A spin glass with unequal bonds on the triangular tube, repeating every 15 sites

The infinite triangular tube has sites (0,0,0), (0,1,0), (0,0,1), repeated with period (1,0,0), with metric R² = x² + y² + yz + z². Spins σ = ±1 have H = −Σ J σσ′, with bonds on the pairs at R² = 1. The couplings have period (5,0,0). A cell's sites are a (0,0,0), b (1,0,0), c (2,0,0), d (3,0,0), e (4,0,0), f (0,1,0), g (1,1,0), h (2,1,0), i (3,1,0), j (4,1,0), k (0,0,1), l (1,0,1), m (2,0,1), n (3,0,1), o (4,0,1). Two letters name a bond, which may cross into the next cell. Unless listed, J = 1.

Sample 1: J = −1 on di, jo, lm; J = −2 on ch, hi, kl, ko; J = 2 on ab, ak, bl, dn, fg, fk; J = −3 on in; J = 3 on ae, cd, eo, ij.
Sample 2: J = −1 on ab, ae, af, de, fj, kl; J = −2 on ak; J = 2 on bg, fg; J = −3 on cd, eo, no; J = 3 on dn, ej, gh, hi, hm, in, jo.
Sample 3: J = −1 on ab, bg, cd, ch, cm; J = −2 on hm; J = 2 on ej, eo, fg, ij, mn; J = −3 on bc, lm; J = 3 on ae, af, bl, dn, fj, jo, ko.
Sample 4: J = −1 on af, dn, hm, kl, ko; J = −2 on di; J = 2 on mn; J = −3 on jo; J = 3 on ae, ej, fg, fk, in, lm.

Bound each sample's ground-state energy per cell, E₀, over all configurations of the infinite lattice.

Per cell, E = −S + 2W, where S is the sum of the strengths |J|, and W is that sum over the broken (positive) terms. A loop with a negative product of J is frustrated: it must break a bond. If such loops are weighted so that those through each term add to at most its strength, their total weight is at most W. Those tried here repeat no letter, and loops must close in the infinite lattice.

Sample 1 has S = 50. Its shortest candidates have 3 terms (chm, ejo), and the best weights give W ≥ 2. Breaking cm, ej in every cell would pay for these, but gives ablk no break. Allowing up to 4, 5 terms (10, 26 candidates) gives 13/2, 9.
The certificate puts weight 2 on aeok, cdnih; 1 on bcml, deji, fglk, aeojf, bgfkl. So E₀ ≥ −50 + 2·9 = −32.
Setting σ = +1 only on i, j, k breaks ak, ch, ej, fj, fk, lm, so W = 9 and E₀ = −32. The shortest loops proved 22% of W. A ground state can break terms with spare strength only at zero density, and here these are ab, cd, gh, hm, ij, in, mn, no.

Sample 2 has S = 53. Its shortest candidate has 3 terms (ejo), and the best weights give W ≥ 3. Breaking ej in every cell would pay for it, but gives ablk no break. Allowing up to 4, 5, 6 terms (11, 25, 35 candidates) gives 8, 8, 9.
The certificate puts weight 2 on ejo; 1 on ablk, aejf, cdnm, deon, ijon, cdnih, bcdihg. So E₀ ≥ −53 + 2·9 = −35.
Setting σ = +1 only on a, c, o, and reversing all spins with each step of (5,0,0), breaks ae, bc, ch, cm, de, jo, kl, so W = 9 and E₀ = −35. The shortest loops proved 33% of W. Strength is spare on ak, bg, fg, fk, gh, gl, hi, hm, in, ko, lm, no.

Sample 3 has S = 54. Its shortest candidates have 3 terms (bgl, chm), and the best weights give W ≥ 2. Breaking bg, ch in every cell would pay for these, but gives ablk no break. Allowing up to 4, 5 terms (6, 14 candidates) gives 4, 5.
The certificate puts weight 1 on bgl, ablk, bcml, hinm, cdnmh. So E₀ ≥ −54 + 2·5 = −44.
Setting σ = +1 only on c, m breaks ab, bg, cm, mn, so W = 5 and E₀ = −44. The shortest loops proved 40% of W. Strength is spare on ae, af, bc, de, di, dn, ej, eo, fg, fj, fk, gh, ij, jo, ko, lm, no.

Sample 4 has S = 46. Its shortest candidates have 3 terms (afk, chm, ejo), and the best weights give W ≥ 3. Breaking af, ch, eo in every cell would pay for these, but gives ablk no break. Allowing up to 4 terms (15 candidates) gives 6.
The certificate puts weight 1 on afk, ejo, cdnm, deji, fglk, hinm. So E₀ ≥ −46 + 2·6 = −34.
Setting σ = +1 only on d, e, j, and reversing all spins with each step of (5,0,0), breaks af, cd, eo, hm, ij, kl, so W = 6 and E₀ = −34. The shortest loops proved 50% of W. Strength is spare on ab, ae, bc, bg, bl, ch, di, ej, fg, fj, fk, gh, in, jo, ko, lm, no.

All this took 0.5 s.